The Hartree–Fock weight in HBeCl, from energy moments

HBeCl is linear, in the order H–Be–Cl along z. It has Be–H = 1.32 Å and Be–Cl = 1.82 Å. Ĥ is the Coulomb Hamiltonian of 10 electrons (12 more are frozen) in 8 orbitals: 5σ² 6σ² 7σ² 2π⁴ of Hartree–Fock (RHF) in cc-pVDZ, and the span of their 3 most occupied MP2 natural virtuals. Its rounded integrals define a finite-basis problem, not the continuum one. Energies are in mEh, with totals counted from E(RHF) = −474.791 Eh. The Fock levels are 5σ −1083 (84% on Cl), 6σ −546 (84% on Cl), 7σ −482 (51% on H), 2π −471 (94% on Cl), 3π 550 and 8σ 556. Percentages are uncertified weights of orbitals on atoms and, below, of vectors in excitations i → a of the RHF determinant (only the largest are listed).

ψ is the lowest of 328 ¹A₁ states (in C₂v), with energy E₀. Bound w = |⟨Φ|ψ⟩|², for the RHF determinant Φ, from its Lanczos coefficients a_k (diagonal) and b_k, which encode its energy moments, and a sharp floor under the second level. Bounds are rounded outwards. Widths are taken from the printed bounds; other table entries, intermediate steps and diagnostics use unrounded values.

As exceptions, (V/D)², the share of the variance and the share of the slack come from the printed numbers.

The second ¹A₁ level (98% 2π → 3π), rounded down, is β = 597. A verified Cholesky factorization of Ĥ − β plus a rank-one term proves that only ψ lies below it (this step needs the whole matrix, and is not timed below). So w is Φ's whole weight below 597. These are the heaviest excitations in ψ, each with the norm V and mean energy D of its part of ĤΦ, and the first-order weight (V/D)² (all uncertified):
excitation | coupling V | energy D | (V/D)² | weight in ψ
6σ 2π → 3π 8σ | 193 | 1698 | 0.013 | 0.0096
2π² → 3π² | 163 | 1572 | 0.011 | 0.0079
6σ² → 3π² | 94 | 1514 | 0.0039 | 0.0033
6σ² → 8σ² | 100 | 1490 | 0.0045 | 0.0029
7σ 2π → 3π 8σ | 48 | 1633 | 0.00086 | 0.00064

Their V² make up 88% of the variance, b₁² = 310.36². With a₁ = 0, Cantelli's inequality gives w ≥ 597²/(597² + 310.36²) ≈ 0.787. Next, a₂ = 1947.95, so the Ritz values are 973.975 ∓ √(973.975² + 310.36²) = −48.25 and 1996.20. As E₀ is below the first, averaging (Ĥ − 1996.20)² in Φ gives w ≤ (310.36² + 1996.20²)/2044.45² ≈ 0.977 (Gauss). For the other side, the pivots of the Lanczos matrix minus β start from d₁ = −597, with d₂ = 1947.95 − 597 + 310.36²/597 = 1512.3. Closing the chain with a* = β + b₂²/d₂ = 597 + 541.19²/1512.3 = 790.7 makes β an eigenvalue, with the levels −58, 597 and 2199.6 (Gauss–Radau) and the lowest eigenvector (1, −0.1869, 0.1192). No spectrum with these moments has less weight below β (Chebyshev–Markov–Stieltjes), so w ≥ 1/(1 + 0.1869² + 0.1192²) ≈ 0.953.

Repeating this for 6 steps (0.7 ms to find a_k and b_k), the lowest levels also enclose E₀ (Lehmann, Ritz). The last column uses the uncertified w = 0.97307:
k | a_k | b_k | d_k | a* | E₀ ≥ | E₀ ≤ | w ≥ | w ≤ | width/(1 − w)
1 | 0 | 310 | −597 | 436 | −161.4 | 0 | 0.787 | 1 | 7.9
2 | 1948 | 541 | 1512 | 791 | −58.0 | −48.2 | 0.953 | 0.977 | 0.89
3 | 3211 | 847 | 2420 | 894 | −51.19 | −50.46 | 0.9713 | 0.9736 | 0.085
4 | 3140 | 1335 | 2246 | 1390 | −50.77 | −50.64 | 0.97274 | 0.97321 | 0.017
5 | 3223 | 1208 | 1833 | 1393 | −50.703 | −50.679 | 0.97299 | 0.97311 | 0.0045
6 | 3478 | 1342 | 2086 | 1461 | −50.6912 | −50.6864 | 0.973050 | 0.973077 | 0.0010

At k = 3, 77% of the slack is in the lower bound, whose spectrum puts 0.0037 at 597. The true second level has no weight, and the heaviest excited levels have 0.0017 at 1470 (34% 6σ 7σ → 3π²), 0.0010 at 1523 (52% 6σ² → 3π²) and 0.019 at 1813 (52% 6σ 2π → 3π 8σ), uncertified. Lowering β to 273 or 79 would leave w ≥ 0.9669 or 0.941. Knowing E₀ = −50.69 would give Eckart's w ≥ 597/647.69 ≈ 0.921, and Gordon's w ≤ 1/(1 + (50.69/310.36)²) ≈ 0.975, and then [0.9704, 0.9732] at k = 2, [0.97286, 0.97310] at k = 3 and [0.973028, 0.973073] at k = 4.

Varying Be–Cl, with new orbitals each time:
Be–Cl | b₁ | a₂ | b₂ | β | w ≥ (Cantelli) | w at k = 2 | w later | heaviest excitation
1.60 Å | 322 | 2016 | 567 | 581 | 0.765 | [0.950, 0.977] | [0.9705, 0.9734] at k = 3 | 0.94% 6σ 2π → 3π 8σ
1.82 Å | 310 | 1948 | 541 | 597 | 0.787 | [0.953, 0.977] | [0.9713, 0.9736] at k = 3 | 0.96% 6σ 2π → 3π 8σ
2.10 Å | 295 | 1865 | 541 | 550 | 0.776 | [0.950, 0.977] | [0.9704, 0.9736] at k = 3 | 0.69% 2π² → 3π²
2.50 Å | 278 | 1782 | 585 | 418 | 0.693 | [0.932, 0.978] | [0.9671, 0.9710] at k = 4 | 0.99% 7σ² → 8σ²
2.90 Å | 267 | 1747 | 643 | 308 | 0.571 | [0.897, 0.979] | [0.9588, 0.9639] at k = 5 | 1.9% 7σ² → 8σ²